Extending a lower bound as orbitals are added: one C=C bond and one C–H σ bond of allyl alcohol

Allyl alcohol (C₃H₆O, SMILES C=CCO, with its heavy atoms numbered from the left). Bond lengths in Å: C1–C2 1.32; C1–H6 1.08. We keep 6 electrons in 6 localized RHF/cc-pVDZ orbitals, and freeze the other 26. Filled in the mean field: 1 = σ(C1–C2), 2 = σ(C1–H6), 3 = π(C1–C2). Empty: 4 = π*(C1–C2), 5 = σ*(C1–H6), 6 = σ*(C1–C2).

Let a_p and b_p remove an up and a down electron from orbital p, and E_pq = a_p†a_q + b_p†b_q. Then H = Σ h_pq E_pq + ½ Σ (pq|rs) (E_pq E_rs − δ_qr E_ps) is defined by these rounded integrals, with h_pq = h_qp and (pq|rs) = (qp|rs) = (rs|pq). Any others are set to zero. That can drop small repulsion integrals, apart from their mean field, which we add to h. With that and the rounding, this H is only a model of the active space. Energies are in millihartree.
h11 = −3432, h22 = −2916, h33 = −2531, h44 = −2292, h55 = −2033, h66 = −2099, h12 = −134, h15 = −25, h16 = −153, h25 = −332, h26 = −73, h34 = −188, h45 = −4, h46 = −3, h56 = −47
(11|11) = 770, (11|22) = 411, (11|33) = 519, (11|44) = 521, (11|55) = 426, (11|66) = 687, (22|22) = 702, (22|33) = 372, (22|44) = 391, (22|55) = 644, (22|66) = 424, (33|33) = 451, (33|44) = 462, (33|55) = 372, (33|66) = 499, (44|44) = 503, (44|55) = 392, (44|66) = 528, (55|55) = 645, (55|66) = 438, (66|66) = 670
(12|12) = 14, (13|13) = 68, (14|14) = 24, (15|15) = 19, (16|16) = 143, (23|23) = 18, (24|24) = 23, (25|25) = 154, (26|26) = 20, (34|34) = 132, (35|35) = 12, (36|36) = 28, (45|45) = 18, (46|46) = 41, (56|56) = 23
(11|15) = −11, (11|16) = −4, (11|25) = 103, (11|26) = 31, (11|34) = −5, (22|12) = 23, (22|15) = 28, (22|16) = 84, (22|25) = 5, (22|26) = −3, (22|34) = 108, (22|56) = 6, (33|12) = 4, (33|15) = −2, (33|25) = 74, (33|26) = 17, (44|12) = 2, (44|15) = −3, (44|16) = −8, (44|25) = 85, (44|26) = 14, (44|34) = −10, (44|56) = −4, (55|12) = 15, (55|15) = 20, (55|16) = 91, (55|25) = −3, (55|26) = −5, (55|34) = 105, (66|12) = −2, (66|15) = −9, (66|16) = −3, (66|25) = 108, (66|26) = 22, (66|34) = −4, (66|56) = −7
(12|15) = 14, (12|16) = 12, (12|25) = 7, (12|26) = 11, (12|34) = 10, (12|56) = 13, (13|14) = −2, (13|23) = 12, (13|24) = 17, (13|35) = 8, (13|45) = 12, (13|46) = 48, (14|23) = 8, (14|24) = 6, (14|35) = 6, (14|36) = 26, (14|45) = 6, (14|46) = −2, (15|16) = 4, (15|25) = −3, (15|26) = 11, (15|34) = 6, (15|56) = 18, (16|25) = 37, (16|26) = −9, (16|34) = 105, (16|56) = −9, (23|24) = 20, (23|35) = 12, (23|36) = 8, (23|45) = 15, (23|46) = 8, (24|35) = 14, (24|36) = 6, (24|45) = 18, (24|46) = 12, (25|26) = 5, (25|34) = 35, (25|56) = −10, (26|34) = −11, (26|56) = 17, (34|56) = −8, (35|36) = 6, (35|45) = 14, (35|46) = 6, (36|45) = 6, (45|46) = 9

We have numbered the empty orbitals roughly in order of falling occupation, from a preliminary diagonalization of the whole active space. We begin with orbitals 1 to 5, dropping every term of H that has another, and then bring back orbital 6. H, E₀, the operators and the sums over orbitals always refer to the orbitals kept so far.

E₀ is the lowest energy of this finite-basis H for 6 electrons with total spin 0. ⟨H⟩ is linear in the moments γ_pq = ⟨E_pq⟩ and Γ(pq|rs) = ⟨E_pq E_rs⟩ − δ_qr γ_ps, the spin-free one- and two-electron reduced density matrices (RDMs). As H is real, we can take the state to be real, with γ_pq = γ_qp and Γ(pq|rs) = Γ(rs|pq) = Γ(qp|sr). Minimizing ⟨H⟩ over all values of the moments that meet a chosen set of necessary conditions is a semidefinite program, and gives a lower bound (the variational 2-RDM method, or bootstrap).

Our operators are the excitations E_pq, the triplet excitations M_pq = √6 b_p†a_q, the singlet pairs S_pq = b_q a_p + b_p a_q, the triplet pairs T_pq = √6 a_q a_p, the hole pairs S† and T†, and c_p = √2 a_p and c†. The square roots only clear fractions. Averaging a state over all directions of its spin leaves γ and Γ unchanged, so we always do so, for trial states too. Then γ and Γ determine the averages of our operators' products. Normal ordering gives
⟨E_pq†E_rs⟩ = δ_pr γ_qs + Γ(qp|rs)
⟨M_pq†M_rs⟩ = 3δ_pr γ_qs − Γ(qp|rs) − 2Γ(qs|rp)
⟨S_pq†S_rs⟩ = Γ(pr|qs) + Γ(ps|qr)

The N-representability conditions that we impose are:
- Sum rules, two for the number of electrons and one for the total spin: Σ γ_pp = 6, Σ_r Γ(pq|rr) = 5γ_pq and Σ_r Γ(pr|rq) = −γ_pq.
- Box bounds: 0 ≤ γ_pp ≤ 2, 0 ≤ Γ(pp|qq) ≤ 4, and any other γ is within ±1 and Γ within ±2.
- ⟨A†A⟩ ≥ 0 for each single operator A above.
- The square O†O has ⟨O†O⟩ ≥ 0 for every real combination O of the operators in a chosen basis, so that their moment matrix ⟨A†B⟩ is positive semidefinite. It has a block for each type of operator, and the constant 1 counts as type E. Complete blocks give the P (S, T), Q (S†, T†) and G (E, M) conditions.

This H is small enough to diagonalize, so we do that first. To make a trial state, we take the main kets of the exact lowest state, and optimize and round their amplitudes. This trial state, which we don't normalize, gives an upper bound. In its kets, pq creates the singlet pair a_p†b_q† + a_q†b_p†, and pp creates a_p†b_p†.
ψ = 200|11 22 33⟩ − 37|11 22 44⟩ − 17|11 33 55⟩ + 4|11 23 45⟩ + 3|11 44 55⟩ − 2|11 33 44⟩ − |11 25 34⟩ − |12 33 55⟩ − |22 33 55⟩
Its energy is U ≈ −10867.102, and its correlation energy, counted from its first ket, is 40. The orbitals hold 2.00, 1.98, 1.93, 0.07 and 0.02 electrons. By the gap we mean U minus the lower bound, and by a gain or loss a rise or fall of the lower bound. We also solve with complete blocks beforehand, and use that bound and E₀ to judge our progress and decide when to stop.

We start with these operators in the basis:
Complete blocks: S†, T†
The bound is then −10979.5.

At each step we look for single operators or small groups that would rule out the current minimizer, and shortlist them, mainly by cheap estimates that use ψ. We try each candidate by solving again, and keep the one that raises the bound most per operator. Those that we show or work through are picked afterwards: the winner, and a sample that favours large gains and violations. Choices are made before rounding, and ties or very near ties are broken arbitrarily. Gains, losses and computed bounds follow from the rounded gaps, so a very small gain or loss shows as zero. Moments, matrix entries, weights and other diagnostics are each rounded from unrounded values, so they can disagree in the last digits, or show as zero when small. Numbers are computed in floating point unless they are called proved. Proved bounds are rounded outwards, and the windows between them come from the printed numbers, as do percentages. By the minimizer we mean the optimal moments, taken near their analytic centre if they aren't unique.

In tables, O combines the new operators, and perhaps some already in the basis, so that its square has a negative average at the minimizer.

Steps 1 to 4, showing only what we keep:
step | gap | add | O | ⟨O†O⟩ | in ψ | gain
1 | 112.4 | M35, M45 | M35 − M45 | −1.5 | 0.05 | 38.6
2 | 73.8 | M54 | M45 − M54 | −11 | 0.2 | 28.8
3 | 45.0 | M24 | M24 − 0.9 M54 | −0.61 | 0.17 | 7.9
4 | 37.1 | E25, E43, E52 | E25 + 0.3 E43 + 0.2 E52 | −0.16 | 0.17 | 15.4

The dual solution is a certificate: it writes ⟨H⟩ as the bound plus nonnegative terms, such as weighted squares. A term's slack is its value in ψ, so the slacks add up to the gap and show where the bound, or ψ, falls short. In a tight certificate, an operator's square can therefore have a large weight only if the operator nearly annihilates ψ. A certificate's split into squares isn't unique, so squares that we quote in different places can come from different splits.

Step 5. The gap is 21.67. We try 49 candidates, and show 9.
Slack in each block or other part of the certificate, leaving out any that rounds to zero: single operators 0.5, E 2.7, M 5.6, S† 9.9, T† 3.0.
(a) The minimizer has Γ(25|43) = −0.03 (0.02 in ψ; coefficient 70 in ⟨H⟩, counting every term with this moment) and Γ(25|34) = −0.15 (−0.06 in ψ; coefficient 70 in ⟨H⟩). For A = E25, B = E34, C = E43 and D = E52,
⟨A†A⟩ = γ55 + Γ(25|52) = 0.05
⟨A†B⟩ = Γ(25|43) = −0.031, ⟨B†B⟩ = γ44 + Γ(34|43) = 0.10
⟨A†C⟩ = Γ(25|34) = −0.15, ⟨B†C⟩ = Γ(34|34) = −0.43, ⟨C†C⟩ = γ33 + Γ(34|43) = 1.90
⟨A†D⟩ = Γ(25|25) = −0.26, ⟨B†D⟩ = Γ(25|34) = −0.15, ⟨C†D⟩ = Γ(25|43) = −0.03, ⟨D†D⟩ = γ22 + Γ(25|52) = 1.97
So O = A + B + 0.3C + 0.2D has ⟨O†O⟩ = −0.18, against 0.030 in ψ.
Adding E34 gains 0.77.
(b) The minimizer has Γ(25|55) = 0.083 (0.00 in ψ; coefficient −6 in ⟨H⟩), γ22 = 1.96, γ25 = −0.04, γ55 = 0.040, Γ(25|25) = −0.26, Γ(25|52) = 0.007 and Γ(55|55) = 0.03. For O = E25 − 0.7 E55 + 0.1 E52,
⟨O†O⟩ = [γ55 + Γ(25|52)] + 0.49[γ55 + Γ(55|55)] + 0.01[γ22 + Γ(25|52)] − 1.4Γ(25|55) + 0.2Γ(25|25) − 0.14[γ25 + Γ(25|55)] = 0.047 + 0.034 + 0.020 − 0.116 − 0.052 − 0.006 = −0.073, against 0.017 in ψ.
Adding E55 gains 3.35.
Gains from other candidates: M12 → 0.03; M34 → 0.01; M44 → 0.02; M53 → 0.88; M55 → 0.01; S25 and S55 → 3.55; S35 and S45 → 0.55.
We keep E55, which counts the electrons in σ*(C1–H6). The new certificate has E55 in the square of E25 − 0.16 E55 + 0.13 E52 + 0.08 E43, with weight 265.

Steps 6 to 9, showing only what we keep:
step | gap | add | O | ⟨O†O⟩ | in ψ | gain
6 | 18.32 | E34 | E34 + 0.9 E25 + 0.3 E43 | −0.16 | 0.037 | 4.66
7 | 13.66 | E44 | E34 − 0.3 E44 + 0.2 E43 | −0.011 | 0.014 | 2.04
8 | 11.62 | E15 | E15 + 0.5 E55 − 0.3 E44 | −0.030 | 0.019 | 0.74
9 | 10.88 | M42 | M35 − 0.6 M54 − 0.05 M42 | −0.011 | 0.076 | 0.46

Step 10. The gap is 10.42. We try 60 candidates, and show 6.
Slack by part: single operators 0.3, E 2.3, M 2.4, S† 4.0, T† 1.4.
The off-diagonal moments that lower the minimizer's energy most, relative to ψ, are Γ(25|25) = −0.24 (−0.17 in ψ; coefficient 154 in ⟨H⟩), Γ(22|34) = −0.020 (0.000 in ψ; coefficient 216 in ⟨H⟩) and Γ(25|33) = −0.028 (0.000 in ψ; coefficient 148 in ⟨H⟩).
Gains from some candidates: E35 → 0.01; M14 → 0.12; M33 → 0.00; M44 → 0.00; M55 → 0.00; S34 and S55 → 0.58.
A larger group can help where its members can't. So when progress is slow, we may also add many of a block's operators at once, and repeatedly drop those that the certificate needs least. Of the groups along the way that are small enough for one step (never over 14) and keep over 15% of the gain that the pruning starts with, we take the one that gains most per operator. Blocks that are hardly violated or lack fewer than four operators are left out. A dash means that the operators added gain too little to be worth pruning, or that pruning left no such group.
block | lowest eigenvalue if complete | missing operators | gain from all | group left by pruning | its gain | per operator
E | −0.59 | 19 | 5.61 | 1, E22 | 4.24 | 2.12
M | −1.7 | 20 | 3.86 | M25, M34, M43, M44, M52, M53 | 3.12 | 0.52
S | −0.79 | 15 | 5.54 | S22, S23, S24, S33, S35, S44, S45, S55 | 4.24 | 0.53
We keep the constant and E22.

With 14 operators added, the gap is 6.18. We stop here to keep the program small. We try removing each operator in turn, and drop M42 and T45†, which add little. The gap is then 6.25.

The sum-of-squares certificate for the conditions that we chose, rounded to rational numbers and verified in exact arithmetic, proves E₀ ≥ −10873.36.

With the trial state, we have proved −10873.36 ≤ E₀ ≤ −10867.10, a window of 6.26, or 16% of ψ's correlation energy. Our earlier diagonalization gave E₀ ≈ −10867.39, so the lower bound is off by 5.97 and the upper by 0.29.

Now bring back orbital 6, σ*(C1–C2). That can lower E₀, so the last lower bound need not hold.

As before, we first diagonalize H, solve with complete blocks, and make a trial state:
ψ = 500|11 22 33⟩ − 83|11 22 44⟩ − 43|11 33 55⟩ − 25|22 33 66⟩ − 14|16 22 34⟩ + 11|13 22 46⟩ + 10|11 23 45⟩ − 7|11 22 66⟩ + 7|11 44 55⟩ − 7|16 25 33⟩ + 7|22 44 66⟩ − 6|11 33 44⟩ − 6|22 33 44⟩ + 4|11 26 34⟩ − 3|11 33 66⟩ − 3|12 33 55⟩ − 3|15 26 33⟩ − 3|22 33 55⟩ − 2|12 33 66⟩ + 2|13 22 45⟩ + 2|16 34 55⟩ + |16 25 44⟩
Its energy is U ≈ −10890.573, and its correlation energy, counted from its first ket, is 64. The orbitals hold 1.99, 1.98, 1.94, 0.06, 0.02 and 0.01 electrons.

With the basis that we have, the bound is −15948.

No operator in the basis acts on the new orbital yet. So for as long as box bounds account for over 30% of the gap, we try whole classes of operators that do, and keep the class that gains most per operator if it closes at least a fifth of the gap. The gap is 5057.
Slack by part: box bounds 5020, single operators 10, E 5, M 2, S† 15, T† 5.
Terms with most slack, taking at most one from each block: 210(2 + Γ(16|43)) has 427; 210(2 + Γ(16|34)) has 388; 143(2 + Γ(16|16)) has 272.
Off the diagonal, the energy is lowered most by Γ(16|43) = −2 (0.03 in ψ; coefficient 210 in ⟨H⟩), Γ(16|34) = −2 (−0.15 in ψ; coefficient 210 in ⟨H⟩), Γ(16|55) = −2 (0.00 in ψ; coefficient 182 in ⟨H⟩) and Γ(16|22) = −2 (0.00 in ψ; coefficient 168 in ⟨H⟩).
add | gain
E16, E26, E36, E46, E56 | 2850
E16, E26, E36, E46, E56, E61, E62, E63, E64, E65, E66 | 3720
E61, E62, E63, E64, E65 | 2364
M16, M26, M36, M46, M56 | 218
M16, M26, M36, M46, M56, M61, M62, M63, M64, M65, M66 | 1255
M61, M62, M63, M64, M65 | 146
S16, S26, S36, S46, S56, S66 | 187
S16†, S26†, S36†, S46†, S56†, S66† | 2982
T16, T26, T36, T46, T56 | 13
T16†, T26†, T36†, T46†, T56† | 489
We keep E16, E26, E36, E46 and E56.

The gap is 2207.
Slack by part: box bounds 2146, single operators 7, E 38, M 1, S† 11, T† 4.
Terms with most slack: 143(2 + Γ(16|16)) has 272; 96(2 + Γ(13|64)) has 192; 96(2 + Γ(13|46)) has 189.
Off the diagonal, the energy is lowered most by Γ(16|16) = −2 (−0.10 in ψ; coefficient 143 in ⟨H⟩), Γ(13|64) = −2 (0.00 in ψ; coefficient 96 in ⟨H⟩), Γ(13|46) = −2 (−0.03 in ψ; coefficient 96 in ⟨H⟩) and Γ(11|26) = −2 (0.00 in ψ; coefficient 62 in ⟨H⟩).
add | gain
E61, E62, E63, E64, E65 | 785
E61, E62, E63, E64, E65, E66 | 870
M16, M26, M36, M46, M56 | 245
M16, M26, M36, M46, M56, M61, M62, M63, M64, M65, M66 | 971
M61, M62, M63, M64, M65 | 155
S16, S26, S36, S46, S56, S66 | 91
S16†, S26†, S36†, S46†, S56†, S66† | 1876
T16, T26, T36, T46, T56 | 8
T16†, T26†, T36†, T46†, T56† | 577
We keep S16†, S26†, S36†, S46†, S56† and S66†.

The gap is 331.
Terms with most slack: 44(2 + Γ(13|64)) has 88; the square of S11† + 0.86 S66† + 0.8 S44† + 0.46 S25† + … with weight 16 has 86.
Off the diagonal, the energy is lowered most by Γ(13|64) = −2 (0.00 in ψ; coefficient 96 in ⟨H⟩), Γ(11|26) = −2 (0.00 in ψ; coefficient 62 in ⟨H⟩) and Γ(46|46) = −1.69 (0.01 in ψ; coefficient 41 in ⟨H⟩).
add | gain
E61, E62, E63, E64, E65 | 114
E61, E62, E63, E64, E65, E66 | 140
M16, M26, M36, M46, M56 | 55
M16, M26, M36, M46, M56, M61, M62, M63, M64, M65, M66 | 138
M61, M62, M63, M64, M65 | 33
S16, S26, S36, S46, S56, S66 | 47
T16, T26, T36, T46, T56 | 4
T16†, T26†, T36†, T46†, T56† | 184
We keep T16†, T26†, T36†, T46† and T56†.

Step 1. The gap is 146.8. We try 29 candidates, and show 11.
(a) The minimizer has Γ(45|46) = −0.29 (0.00 in ψ; coefficient 18 in ⟨H⟩), γ44 = 0.07, γ66 = 0.04, Γ(44|55) = 0.02, Γ(44|66) = 0.04, Γ(45|54) = −0.02 and Γ(46|64) = −0.01. For O = M46 − 0.9 M54,
⟨O†O⟩ = [3γ66 − 2Γ(44|66) − Γ(46|64)] + 0.81[3γ44 − 2Γ(44|55) − Γ(45|54)] + 5.4Γ(45|46) = 0.05 + 0.15 − 1.57 = −1.37, against 0.17 in ψ.
Adding M46 gains 3.2.
(b) The minimizer has Γ(46|46) = −1.65 (0.01 in ψ; coefficient 41 in ⟨H⟩). For O = E46 + E64,
⟨O†O⟩ = [γ66 + Γ(46|64)] + [γ44 + Γ(46|64)] + 2Γ(46|46) = 0.03 + 0.06 − 3.30 = −3.21, against 0.09 in ψ.
Adding E64 gains 28.6.
(c) The minimizer has Γ(44|44) = 0.07, Γ(45|45) = −0.03, Γ(55|55) = 0.01, Γ(56|56) = −0.80 and Γ(66|66) = 0.02. For O = S66 + 0.9 S44 + 0.5 S55,
⟨O†O⟩ = 2Γ(66|66) + 1.62Γ(44|44) + 0.5Γ(55|55) + 3.6Γ(46|46) + 2Γ(56|56) + 1.8Γ(45|45) = 0.04 + 0.11 + 0.01 − 5.94 − 1.60 − 0.05 = −7.43, against 0.13 in ψ.
Adding S44, S55 and S66 gains 51.9.
Gains from other candidates: M36 → 0.6; M44 → 2.1; M46 and M64 → 46.1; M46, M64 and M65 → 49.2; M55 → 2.0; M56 → 1.2; M64 → 4.1; M65 → 1.9.
We keep E64, which moves an electron from π*(C1–C2) to σ*(C1–C2). Since E64 takes an electron from the nearly empty π*(C1–C2), it nearly annihilates ψ, and its square averages to only 0.065 there. The new certificate has E64 in the square of E46 − 0.84 E36 + 0.75 E64 − 0.31 + …, with weight 18, and its cross terms with E64 supply 27 of the coefficient 41 of Γ(46|46) in ⟨H⟩.

Step 2. The gap is 118.2. We try 30 candidates, and show 6.
Slack by part: single operators 4, E 18, M 1, S† 88, T† 7.
Off the diagonal, the energy is lowered most by Γ(56|56) = −1.78 (0.00 in ψ; coefficient 23 in ⟨H⟩), Γ(16|16) = −0.26 (−0.10 in ψ; coefficient 143 in ⟨H⟩) and Γ(11|25) = −0.11 (0.00 in ψ; coefficient 206 in ⟨H⟩).
add | O | ⟨O†O⟩ | in ψ | gain
E65 | E56 + E65 | −3.5 | 0.03 | 40.9
M46 | M46 − M54 | −6.5 | 0.21 | 15.7
M56, M65 | M56 − M65 | −11 | 0.1 | 23.4
M64 | M45 − M64 | −6.5 | 0.22 | 11.6
S55, S66 | S55 + S66 | −7.1 | 0.05 | 22.4
T35, T46 | T35 − T46 | −1.2 | 0.05 | 4.1
We keep E65, which moves an electron from σ*(C1–H6) to σ*(C1–C2). Since E65 takes an electron from the nearly empty σ*(C1–H6), it nearly annihilates ψ, and its square averages to only 0.017 there. The new certificate has E65 in the square of E65 + 0.84 E22 + 0.76 E55 − 1.72 + …, with weight 28.

Step 3. The gap is 77.3. We try 31 candidates, and show 12.
(a) The minimizer has Γ(45|46) = −1.34 (0.00 in ψ; coefficient 18 in ⟨H⟩). For A = M46 and B = M54,
⟨A†A⟩ = 3γ66 − 2Γ(44|66) − Γ(46|64) = 0
⟨A†B⟩ = −3Γ(45|46) = 4.01, ⟨B†B⟩ = 3γ44 − 2Γ(44|55) − Γ(45|54) = 0.26
So O = A − B has ⟨O†O⟩ = −7.8, against 0.21 in ψ.
Adding M46 gains 22.3.
(b) The minimizer has Γ(45|46) = −1.34 (0.00 in ψ; coefficient 18 in ⟨H⟩), Γ(44|44) = 0.09, Γ(55|66) = 0.05 and Γ(56|65) = −0.01. For O = S44 + S56,
⟨O†O⟩ = 2Γ(44|44) + [Γ(55|66) + Γ(56|65)] + 4Γ(45|46) = 0.18 + 0.04 − 5.36 = −5.14, against 0.11 in ψ.
Adding S44 and S56 gains 15.4.
Gains from other candidates: E35 → 3.8; E45 → 19.9; M36 → 2.8; M63 → 2.8; M64 → 15.8; M65 → 0.1; S35 and S46 → 3.6; S35, S46 and S55 → 3.6; T15, T35 and T46 → 3.2; T35 and T46 → 3.2.
We keep M46, which moves an electron from σ*(C1–C2) to π*(C1–C2) and flips its spin. The new certificate has M46 in the square of M46 − 0.33 M35 − 0.24 M24 − 0.16 M54 + …, with weight 16, and its cross terms with M46 supply 15 of the coefficient 18 of Γ(45|46) in ⟨H⟩.

Step 4. The gap is 55.0. We try 31 candidates, and show 12.
(a) The minimizer has Γ(25|66) = −0.065 (0.00 in ψ; coefficient 216 in ⟨H⟩), γ55 = 0.036, γ66 = 0.036, Γ(25|52) = 0.004 and Γ(66|66) = 0.012. For O = E25 + 0.9 E66,
⟨O†O⟩ = [γ55 + Γ(25|52)] + 0.81[γ66 + Γ(66|66)] + 1.8Γ(25|66) = 0.040 + 0.039 − 0.117 = −0.038, against 0.032 in ψ.
Adding E66 gains 3.7.
(b) The minimizer has Γ(36|54) = −0.34 (0.00 in ψ; coefficient 12 in ⟨H⟩), Γ(33|66) = 0.03, Γ(34|56) = 0.02, Γ(36|63) = −0.03, Γ(44|55) = 0.04 and Γ(45|54) = −0.03. For O = M36 − M45,
⟨O†O⟩ = [3γ66 − 2Γ(33|66) − Γ(36|63)] + [3γ55 − 2Γ(44|55) − Γ(45|54)] + 2[2Γ(34|56) + Γ(36|54)] = 0.08 + 0.06 − 0.60 = −0.46, against 0.062 in ψ.
Adding M36 gains 3.0.
(c) The minimizer has Γ(16|34) = −0.28 (−0.15 in ψ; coefficient 210 in ⟨H⟩) and Γ(16|16) = −0.27 (−0.10 in ψ; coefficient 143 in ⟨H⟩). For A = E16, B = E34, C = E43 and D = E61,
⟨A†A⟩ = γ66 + Γ(16|61) = 0.047
⟨A†B⟩ = Γ(16|43) = 0.058, ⟨B†B⟩ = γ44 + Γ(34|43) = 0.10
⟨A†C⟩ = Γ(16|34) = −0.28, ⟨B†C⟩ = Γ(34|34) = −0.39, ⟨C†C⟩ = γ33 + Γ(34|43) = 1.91
⟨A†D⟩ = Γ(16|16) = −0.27, ⟨B†D⟩ = Γ(16|34) = −0.28, ⟨C†D⟩ = Γ(16|43) = 0.06, ⟨D†D⟩ = γ11 + Γ(16|61) = 1.97
So O = A + 0.8B + 0.3C + 0.2D has ⟨O†O⟩ = −0.091, against 0.038 in ψ.
Adding E61 gains 18.3.
Gains from other candidates: E23 → 0.3; E35 → 1.2; M42 → 0.2; M56 → 0.0; M65 → 0.1; S35 and S46 → 3.1; S36, S46 and S55 → 0.0; S46 and S55 → 0.0; T35 and T46 → 3.1.
We keep E61, which moves an electron from σ(C1–C2) to σ*(C1–C2). The new certificate has E61 in the square of E16 + 0.48 E34 + 0.14 E61 − 0.41 + …, with weight 294, and its cross terms with E61 supply 80 of the coefficient 143 of Γ(16|16) in ⟨H⟩.

Step 5. The gap is 36.7. We try 30 candidates, and show 8.
Slack by part: single operators 3.5, E 8.5, M 1.8, S† 18.9, T† 4.0.
Terms with most slack: the square of S22† + 0.99 S11† + 0.87 S33† − 0.24 S12† + … with weight 44 has 5; the square of E16 + 0.58 E34 + 0.35 E55 − 0.52 + … with weight 213 has 4.1; the square of M56 with weight 50 has 2.0.
Off the diagonal, the energy is lowered most by Γ(25|66) = −0.07 (0.00 in ψ; coefficient 216 in ⟨H⟩), Γ(25|25) = −0.24 (−0.17 in ψ; coefficient 154 in ⟨H⟩) and Γ(34|34) = −0.40 (−0.32 in ψ; coefficient 132 in ⟨H⟩).
add | O | ⟨O†O⟩ | in ψ | gain
E33 | E56 + 0.9 E65 − 0.6 E22 + 0.6 E33 | −0.089 | 0.080 | 5.2
E66 | E25 + 0.9 E66 + 0.1 E52 | −0.10 | 0.018 | 4.4
M13 | M46 − 0.9 M13 − 0.8 M35 | −0.056 | 0.035 | 0.4
M36 | M36 − M45 | −0.60 | 0.062 | 4.0
M55 | M45 + M55 | −2.6 | 0.05 | 0.1
M64 | M35 − 0.7 M64 | −0.13 | 0.087 | 0.9
S35, S46 | S35 + S46 | −0.72 | 0.026 | 3.5
T35, T46 | T35 − T46 | −0.76 | 0.053 | 3.6
We keep E33, which counts the electrons in π(C1–C2). The sum E33 + E44 counts the electrons in π(C1–C2) and π*(C1–C2) together, and that number fluctuates much less than its parts: its variance is 0.0018 in ψ, against 0.11 for E33 alone. The new certificate has E33 in the square of E55 + 0.94 E22 + 0.69 E33 + 0.68 E44 − 3.26 + …, with weight 66.

Step 6. The gap is 31.5. We try 30 candidates, and show 6.
add | O | ⟨O†O⟩ | in ψ | gain
E45 | E36 + E45 | −0.65 | 0.019 | 3.8
M36 | M36 − M45 | −0.57 | 0.062 | 4.0
M56 | M45 + M56 | −1.4 | 0.08 | 0.0
M65 | M65 + 0.9 M54 | −1.1 | 0.20 | 0.1
S35, S46 | S35 + S46 | −0.65 | 0.026 | 3.3
S46, S55 | S46 − S55 | −0.92 | 0.040 | 0.0
We keep M36, which moves an electron from σ*(C1–C2) to π(C1–C2) and flips its spin.

Steps 7 to 9, showing only what we keep:
step | gap | add | O | ⟨O†O⟩ | in ψ | gain
7 | 27.52 | E62 | E34 + 0.2 E43 + 0.1 E61 − 0.1 E62 | −0.015 | 0.020 | 2.71
8 | 24.81 | E31 | E46 + 0.5 E31 + 0.4 E64 | −0.036 | 0.015 | 1.86
9 | 22.95 | E54 | E54 − E55 | −1.3 | 0.10 | 0.81

Step 10. The gap is 22.14. We try 31 candidates, and show 5.
Slack by part: single operators 3.1, E 4.8, M 1.5, S† 11.4, T† 1.3.
Off the diagonal, the energy is lowered most by Γ(16|16) = −0.17 (−0.10 in ψ; coefficient 143 in ⟨H⟩), Γ(25|25) = −0.22 (−0.17 in ψ; coefficient 154 in ⟨H⟩), Γ(16|34) = −0.180 (−0.152 in ψ; coefficient 210 in ⟨H⟩) and Γ(24|35) = −0.17 (−0.04 in ψ; coefficient 28 in ⟨H⟩).
Gains from some candidates: E11 → 0.70; M14 → 0.36; M56 → 0.04; S11 and S66 → 0.22; T16, T26 and T45 → 0.29.
We again try pruning whole blocks.
block | lowest eigenvalue if complete | missing operators | gain from all | group left by pruning | its gain | per operator
E | −0.15 | 16 | 8.03 | E14, E35, E42, E63 | 3.14 | 0.79
M | −0.39 | 30 | 9.64 | M13, M16, M25, M41, M43, M52, M61, M63 | 4.17 | 0.52
S | −0.25 | 21 | 6.58 | S11, S13, S22, S33, S44, S46, S55, S66 | 2.85 | 0.36
T | −0.12 | 15 | 1.71 | – | – | –
We keep E14, E35, E42 and E63.

Step 11, showing only what we keep:
step | gap | add | O | ⟨O†O⟩ | in ψ | gain
11 | 19.00 | E11 | E26 + 0.35 E11 + 0.3 E34 − 0.2 E25 + 0.2 E55 − 0.7 | −0.0030 | 0.0060 | 0.92

At step 9 we also tried adding many operators at once and pruning them, but got no better small group. With 30 operators added, the gap is 18.08. We stop here to keep the program small. We try removing each operator in turn, and drop M35, T35†, T46† and T56†, which add little. The gap is then 18.38.

The sum-of-squares certificate for the conditions that we chose, rounded to rational numbers and verified in exact arithmetic, proves E₀ ≥ −10908.96. These are some of its main squares:
weight | operator | slack
429 | E16 + 0.27 E34 + 0.18 E55 − 0.35 + … | 1.3
255 | E55 + 0.86 E22 − 0.49 E25 − 3.03 + … | 0.7
235 | S22† + 0.12 S12† + 0.11 S55† + 0.04 S34† + … | 0.8
160 | E25 + 0.25 E44 + 0.24 E34 − 0.61 + … | 0.4
139 | E34 − 0.43 E33 − 0.43 E44 + 0.77 + … | 0.6
The sum E22 + E55 counts the electrons in σ(C1–H6) and σ*(C1–H6) together, and that number fluctuates much less than its parts: its variance is 0.0012 in ψ, against 0.031 for E55 alone.

With the trial state, we have proved −10908.96 ≤ E₀ ≤ −10890.57, a window of 18.39, or 29% of ψ's correlation energy. Our earlier diagonalization gave E₀ ≈ −10891.21, so the lower bound is off by 17.75 and the upper by 0.64.

Here is a summary, with the gaps that complete blocks would leave, alone and with the T1 and T2 conditions (⟨O†O + OO†⟩ ≥ 0 for every cubic O):
orbitals | operators kept | gap | with P, Q and G | with T1 and T2 too
5 | 37 | 6.25 | 1.750 | 0.298
6 | 63 | 18.38 | 4.91 | 0.725